4-state Potts model on the Cairo pentagonal lattice, with J₁, J₂, J₃ and J₄

The infinite Cairo pentagonal lattice has sites (0,0), (4,4) of type A and (1,−3), (−3,−1), (3,1), (−1,3) of type B, repeated with periods (8,0) and (0,8), with metric R² = x² + y². Each site has one of 4 colours s, and H = Σ J δ(sᵢ, sⱼ), counting each pair once, with couplings labelled by symmetry class.

class | R² | example | pairs per site
1 | 8 | (5,−1) to (3,1), B–B | 1/3
2 | 10 | (0,0) to (3,1), A–B | 4/3
3 | 20 | (3,1) to (−1,3), B–B | 4/3
4 | 26 | (0,0) to (1,5), A–B | 4/3

Bound the ground-state energy per site, E₀, for (J₁, J₂, J₃, J₄) = (4, −3, 2, −2), (4, 1, −2, −2), (4, −3, 1, 1) and (4, 2, −2, −1).

With spatial averages P = ⟨δ(sᵢ, sⱼ)⟩, the energy per site is E = (1/3)J₁P₁ + (4/3)J₂P₂ + (4/3)J₃P₃ + (4/3)J₄P₄. An inequality that holds in every state of a small cluster can be averaged over all the cluster's symmetry images. That makes it a linear constraint on these moments in any configuration, periodic or not. Below, a, b, c, … are the values on a cluster's sites, in order, and brackets give the classes of their pairs. Each step adds a constraint that the last optimum violates, and minimizes E again. The steps were picked from a wider search, with the final certificate known.

For (4, −3, 2, −2), E = (4/3)P₁ − 4P₂ + (8/3)P₃ − (8/3)P₄. Term by term, E ≥ −20/3 at the moments (P₁, P₂, P₃, P₄) = (0, 1, 0, 1).
On the triangle a (0,0), b (3,1), c (1,5) [ab in class 2; bc in 3; ac in 4], weights −1, 1, 1 give ⟨Σ N²⟩ = 3 − 2P₂ + 2P₃ − 2P₄ ≥ 1, or L₁ = 1 − P₂ + P₃ − P₄ ≥ 0. Here N is the total weight of the sites of one colour, and 4 integers with a given sum have the least Σ N² when as equal as possible. It was −1 at the last optimum; now linear programming gives E ≥ −4 at (0, 1, 0, 0).
On the right triangle a (0,0), b (3,1), c (−1,3) [ab, ac in 2; bc in 3], weights −1, 1, 1 give ⟨Σ N²⟩ = 3 − 4P₂ + 2P₃ ≥ 1, or L₂ = 1 − 2P₂ + P₃ ≥ 0. It was −1, but (0, 1, 1, 1) still reaches −4.
On (5,−1), (0,0), (3,1) [ac in 1; bc in 2; ab in 4], weights 1, −1, 1 give ⟨Σ N²⟩ = 3 + 2P₁ − 2P₂ − 2P₄ ≥ 1, or L₃ = 1 + P₁ − P₂ − P₄ ≥ 0. It was −1; now E ≥ −10/3 at (0, 1/2, 0, 1/2).
On a (0,0), b (3,1), c (−1,3), d (1,5) [cd in 1; ab, ac in 2; bc, bd in 3; ad in 4], weights −1, 1, 1, 1 give ⟨Σ N²⟩ = 4 + 2P₁ − 4P₂ + 4P₃ − 2P₄ ≥ 1+1, or L₄ = 1 + P₁ − 2P₂ + 2P₃ − P₄ ≥ 0. It was −1/2; now E ≥ −28/9 at (1/3, 2/3, 1/3, 2/3).
The certificate is E + 28/9 = (4/3)L₁ + (4/9)L₂ + (8/9)L₃ + (4/9)L₄, in which no term is negative. From above, a search of periodic cells suggests colour 1 where y ≡ 1 mod 12; colour 2 for 7; otherwise colour 3 (18-site cell). Per cell 2 of 6, 16 of 24, 8 of 24 and 16 of 24 pairs are alike, which matches the optimum, so E₀ = −28/9.
Relative to the ordering energy (a uniformly random configuration’s energy minus this one’s), −2/3 + 28/9 = 22/9, the gap went 145%, 36%, 36%, 9.1%, 0, and dropping one constraint reopens it to 18% (L₁), 9.1% (L₂), 36% (L₃) or 9.1% (L₄). For general couplings the multipliers are (−J₁ − 4J₄)/3 on L₁, (4J₄ − J₁ − 8J₂ − 4J₃)/9 on L₂, (J₁ − 4J₂ − 8J₃ − 4J₄)/9 on L₃ and (2J₁ + 4J₂ + 8J₃ + 4J₄)/9 on L₄. Varying J₄ alone, the proof holds for −3 ≤ J₄ ≤ −1. Below −3 the structure is beaten by colour 1 everywhere, with moments (1, 1, 1, 1).

For (4, 1, −2, −2), E = (4/3)P₁ + (4/3)P₂ − (8/3)P₃ − (8/3)P₄. With L₁ to L₄, E ≥ −16/3 at (0, 0, 1, 1).
On the sites of L₁, weights 1, 1, −1 give ⟨Σ N²⟩ = 3 + 2P₂ − 2P₃ − 2P₄ ≥ 1, or L₅ = 1 + P₂ − P₃ − P₄ ≥ 0. It was −1; now E ≥ −10/3 at (0, 1/2, 1, 1/2).
On (3,1), (−1,3), (1,5) [bc in 1; ab, ac in 3], weights −1, 1, 1 give ⟨Σ N²⟩ = 3 + 2P₁ − 4P₃ ≥ 1, or L₆ = 1 + P₁ − 2P₃ ≥ 0. It was −1; now E ≥ −3 at (0, 1/4, 1/2, 3/4).
The certificate is E + 3 = (2/3)L₃ + 2L₅ + (1/3)L₆ + (1/3)P₁. Take colour 1 at (−3,−1), (5,−1), (0,0), (7,3), (−4,4), (1,5); otherwise colour 2, with periods (8,8), (8,−8) (12-site cell). Per cell 0 of 4, 4 of 16, 8 of 16 and 12 of 16 pairs are alike, which matches the optimum, so E₀ = −3.
Relative to the ordering energy, −2/3 + 3 = 7/3, the gap went 100%, 14%, 0, and dropping one constraint reopens it to 14% (L₃), 43% (L₅) or 14% (L₆). As P₃ = 1/2 − (1/2)L₆ + (1/2)P₁, any configuration within ε of E₀ has 1/2 − (3/2)ε ≤ P₃ ≤ 1/2 + (3/2)ε.

For (4, −3, 1, 1), E = (4/3)P₁ − 4P₂ + (4/3)P₃ + (4/3)P₄. With L₁ to L₆, E ≥ −7/3 at (0, 3/4, 1/2, 0).
On the sites of L₁, weights 1, −1, 1 give ⟨Σ N²⟩ = 3 − 2P₂ − 2P₃ + 2P₄ ≥ 1, or L₇ = 1 − P₂ − P₃ + P₄ ≥ 0. It was −1/4; now E ≥ −20/9 at (0, 2/3, 1/3, 0).
The certificate is E + 20/9 = (16/9)L₂ + (4/9)L₇ + (4/3)P₁ + (8/9)P₄. Take colour 1 where 3x + 4y ≡ 0, 5, 13, 15, 20, 28, 33, 35, 43 mod 48; colour 2 for 3, 7, 8, 12, 16, 17, 21, 25, 47; colour 3 for 4, 9, 11, 19, 24, 29, 37, 39, 44; otherwise colour 4 (36-site cell). Per cell 0 of 12, 32 of 48, 16 of 48 and 0 of 48 pairs are alike, which matches the optimum, so E₀ = −20/9.
Relative to the ordering energy, 20/9, the gap went 5.0%, 0, and dropping one constraint reopens it to 20% (L₂) or 5.0% (L₇). The simpler choice of colour 1 at (1,−3), (−3,−1), (0,0), (−1,3); colour 2 at (5,−1), (−5,1), (−4,4), (0,8); otherwise colour 3, with periods (8,8), (8,−8) (12-site cell) has moments (0, 5/8, 1/4, 0), so the certificate's nonzero term is L₇ = 1/8, and it lies (4/9)·(1/8) = 1/18 above the lower bound.

For (4, 2, −2, −1), E = (4/3)P₁ + (8/3)P₂ − (8/3)P₃ − (4/3)P₄. With L₁ to L₇, E ≥ −2 at (0, 0, 1/2, 1/2).
The certificate is E + 2 = (4/3)L₅ + (2/3)L₆ + (2/3)P₁ + (4/3)P₂. Take colour 1 at (4,4); colour 2 at (−4,4); colour 3 at (5,−1), (0,0), (−5,1), (7,3), (1,5); otherwise colour 4, with periods (8,8), (8,−8) (12-site cell). Per cell 0 of 4, 0 of 16, 8 of 16 and 8 of 16 pairs are alike, which matches the optimum, so E₀ = −2.
Relative to the ordering energy, 2, dropping one constraint reopens the gap to 33% (L₅) or 33% (L₆). In this structure (4,12) and (4,4) and their periodic copies can each change at no cost, and no two share a term, so the residual entropy is at least (1/6) ln 2 per site.

The searches whose results were kept took 0.02 s, with candidate clusters and inequalities already listed.